Grand potential of free fermions on the bilayer Lieb lattice with two types of bond at T = 1/2

The infinite bilayer Lieb lattice has sites A to F in each cell (r₁,r₂). With a bare letter meaning cell 0, the bonds of type 1 are the translates of A–C, A–C(−1,0), A–E, A–E(0,−1), B–D, B–D(−1,0), B–F, B–F(0,−1), C–D and E–F; those of type 2 are the translates of A–B. Spinless fermions hop with the one-particle matrix h, whose elements are −2 on type 1 and −1 on type 2, with site energies 1 on A, B and −1 on C, D, E, F measured from the chemical potential. With Boltzmann's constant 1, bound W = −1/6 − T ln 2 − Ω, where Ω is the grand potential per site.

Bounds are rounded outwards (lower ones down, upper ones up), and the gaps between them come from the printed numbers. The factor by which the site weights grow is rounded up to a multiple of 1/2.

Over h's eigenvalues ε, Ω = ⟨ε⟩/2 − T⟨ln 2cosh(ε/2T)⟩. So W is the mean of g(x) = (1/2) ln cosh(√x) over the spectrum of x = h². As a sum of T ln(1 + x/ν²) over Matsubara frequencies ν, g has derivatives of alternating sign. The absolute entries of h map the site weights (4, 4, 3, 3, 3, 3) to (32, 32, 25, 25, 25, 25), at most 17/2 times as much, so x ≤ 289/4.

Summing the squares in a row of hᵏ gives the diagonal of h²ᵏ.
At A and B, h²: 4×2² + 2×1² = 18; h⁴: 18² + 4×6² + 4×4² + 2² = 536; h⁶: 68² + 4×56² + 20² + 4×16² + 12×8² + 4×4² + 4×2² = 19440; h⁸: 536² + 4×282² + 4×180² + 72² + 12×48² + 4×32² + 8×16² + 4×12² = 774544.
At C, D, E and F, h²: 3×2² + 1² = 13; h⁴: 13² + 2×6² + 7×4² = 353; h⁶: 2×56² + 54² + 21² + 6×20² + 6×8² + 6×4² + 2×2² = 12517; h⁸: 353² + 2×282² + 6×172² + 104² + 6×48² + 8×32² + 14×16² + 2×12² = 497865.

For k = 0, 1, …, the moments mₖ = ⟨xᵏ⟩ begin 1, 44/3, 414, 44474/3, 1770274/3, 74628074/3, 1089022758, 147069276986/3. The means of (289/4 − x)xᵏ begin 691/12, 1937/3, 90521/6, 2885945/6, 106548445/6, 4249620145/6.

A Gauss, Radau or Lobatto rule replaces the spectrum by a few weighted nodes with the same moments up to order K, fixing none, one or both ends of x's range as nodes. The others are the roots of a polynomial that is orthogonal under the weight which vanishes at those ends. The rule integrates a Hermite interpolant of g, whose remainder has one sign, so rules with a node at 0 give lower bounds and the others upper bounds.
K = 1: Lobatto gives (691/867) g(0) + (176/867) g(289/4), so W ≥ 0.792.
   Gauss gives g(44/3), so W ≤ 1.569.
K = 2: Radau gives (895/1863) g(0) + (968/1863) g(621/22), so W ≥ 1.200.
   Radau gives 0.94341 g(7748/691) + 0.056587 g(289/4) ≈ 1.25315 + 0.22088, so W ≤ 1.475.
K = 3: Lobatto gives 0.4145 g(0) + 0.56527 g(23.366) + 0.02019 g(289/4) ≈ 0 + 1.170 + 0.079, so W ≥ 1.249.
   Gauss, from the roots of 895x² − 39387x + 207146, gives 0.7308 g(6.107) + 0.26923 g(37.901) ≈ 0.6523 + 0.7354, so W ≤ 1.388.
K = 4: Radau, from the roots of 103573x² − 5663837x + 55185908, gives 0.2717 g(0) + 0.5431 g(12.69) + 0.1852 g(42.00) ≈ 0 + 0.779 + 0.536, so W ≥ 1.315.
   Radau, from the roots of x² − 39.738x + 183.57, gives 0.6866 g(5.336) + 0.30761 g(34.402) + 0.005824 g(289/4) ≈ 0.558 + 0.796 + 0.023, so W ≤ 1.377.

Gaps are relative to the last row's midpoint, W ≈ 1.34, and some odd K are skipped.
K | W ≥ | W ≤ | gap/W
5 | 1.324 | 1.360 | 2.7%
6 | 1.336 | 1.356 | 1.5%
7 | 1.337 | 1.349 | 0.90%
8 | 1.3412 | 1.3476 | 0.48%
10 | 1.3435 | 1.3457 | 0.16%
12 | 1.34452 | 1.34518 | 0.049%
14 | 1.34481 | 1.34504 | 0.017%
16 | 1.344900 | 1.344982 | 0.0061%
18 | 1.344929 | 1.344960 | 0.0023%
20 | 1.344939 | 1.344951 | 0.00090%
These rules and 20 exact moments took 0.4 s. The high-temperature series begins 11/3 − 69/4 + 22237/135 − 15047329/7560 ≈ −1839, with growing terms. Over a range of T, K = 8 gives:
T | W ≥ | W ≤
2 | 0.741223 | 0.741224
1 | 1.08371 | 1.08402
1/2 | 1.3412 | 1.3476
1/4 | 1.486 | 1.510
1/8 | 1.559 | 1.596

Now reverse the hopping's sign on the bond B–D and its translates.
At A and B, h²: 4×2² + 2×1² = 18; h⁴: 18² + 3×6² + 4×4² + 2×2² = 504; h⁶: 3×56² + 52² + 48² + 20² + 2×16² + 14×8² + 6² + 4×4² + 3×2² = 16336.
At C and D, h²: 3×2² + 1² = 13; h⁴: 13² + 6² + 7×4² + 2² = 321; h⁶: 56² + 48² + 46² + 21² + 2×20² + 6×8² + 6² + 10×4² + 2² = 9381.
At E and F, h²: 3×2² + 1² = 13; h⁴: 13² + 2×6² + 7×4² = 353; h⁶: 2×56² + 54² + 21² + 4×20² + 6×8² + 8×4² + 2×2² = 11749.
The moments become 1, 44/3, 1178/3, 37466/3, 1299362/3, 47361994/3, …, first differing at m₂. With the same K for both models, it takes K = 7 to prove that this raises Ω, by W ≤ 1.335 against the old bound, W ≥ 1.337.